Quantum Max Cut on a graph with 7 vertices and 9 edges

On 7 qubits, hᵢⱼ = (1 − SWAPᵢⱼ)/2 projects on a singlet. Bound the top eigenvalue λ of Σ hᵢⱼ over the 9 edges 1–2, 1–4, 2–3, 2–4, 3–4, 4–5, 5–6, 5–7, 6–7.

Bounds are rounded outwards (lower ones down, upper ones up). Percentages come from the printed bounds, and the share of λ that the matching achieves is rounded down.

Any state's score bounds λ from below. A maximum cut, {1,3,5,7} | {2,4,6}, misses 2–4, 5–7, and scores 7/2 as a product state. Singlets on the matching 2–3, 4–5, 6–7 leave 1/4 on the other edges, and score 3 + 6/4 = 4.5.

From above, a star of d edges has Σh ≤ (d+1)/2, so the positive parts of 2⟨h⟩ − 1 form a fractional matching. Its dual, yᵢ + yⱼ ≥ 1 with y = 1/2 on every vertex, gives λ ≤ (9 + 3.5)/2 = 6.25.

Squares of Hermitian operators are nonnegative, and expand by h² = h and {hᵢⱼ, hᵢₖ} = (hᵢⱼ + hᵢₖ − hⱼₖ)/2.
  (5 − 3(h₁₂ + h₂₃) − 2h₂₄)² = 25 − 13.5(h₁₂ + h₂₃) − 10h₂₄ − 4.5h₁₃ − 3(h₁₄ + h₃₄), weight 13
  (7 − 3(h₁₄ + h₃₄) − h₂₄ − 4h₄₅)² = 49 − 21(h₁₄ + h₃₄) − 8h₂₄ − 26h₄₅ − 1.5(h₁₂ + h₂₃) − 4.5h₁₃ − 6(h₁₅ + h₃₅) − 2h₂₅, weight 7
  (3 − 2(h₅₆ + h₅₇ + h₆₇))² = 9 − 6(h₅₆ + h₅₇ + h₆₇), weight 31
The weighted sum is ≥ 0, with constant 13×25 + 7×49 + 31×9 = 947. Dropping non-edges, each coefficient of −h should reach 186:
  1–2, 2–3: 13×13.5 + 7×1.5 = 186
  1–4, 3–4: 13×3 + 7×21 = 186
  2–4: 13×10 + 7×8 = 186
  4–5: 7×26 = 182, short by 4
  5–6, 5–7: 31×6 = 186
  6–7: 31×6 = 186
Since h ≤ 1, λ ≤ (947 + 4)/186 < 5.1130.

Diagonalization certifies 4.99999 ≤ λ ≤ 5.00001. Measured from the lower end, the stars are 25% off and these squares 2.3%. At level k of a hierarchy, a semidefinite program finds the best sum of squares of degree-k polynomials in Paulis or swaps:
  Pauli level 1 (12 moments): λ ≤ 6.3751, 28% off
  swap level 1 (53 moments): λ ≤ 5.00001, <0.001% off
  Pauli level 2 (53 moments): λ ≤ 5.00001, <0.001% off
  swap level 2 (89 moments, 0.5 s): λ ≤ 5.00001, <0.001% off

Total spin 7/2 scores 0. For each lower total spin S, the top eigenvalue, and its bound from swap level 1 with ⟨hS²⟩ = S(S+1)⟨h⟩ imposed:
  S = 5/2, irrep [6,1], dimension 7 − 1 = 6: x/2 ≈ 2.631, where x³ − 9x² + 21x − 7 = 0; bound 2.631
  S = 3/2, irrep [5,2], dimension 21 − 7 = 14: x/2 ≈ 4.085, where x³ − 19x² + 117x − 233 = 0; bound 4.204
  S = 1/2, irrep [4,3], dimension 35 − 21 = 14: 5; bound 5.001
Only S = 1/2 has a bound reaching λ.

By the printed squares alone, the matching achieves 4.5/5.1130 ≥ 88.0% of λ.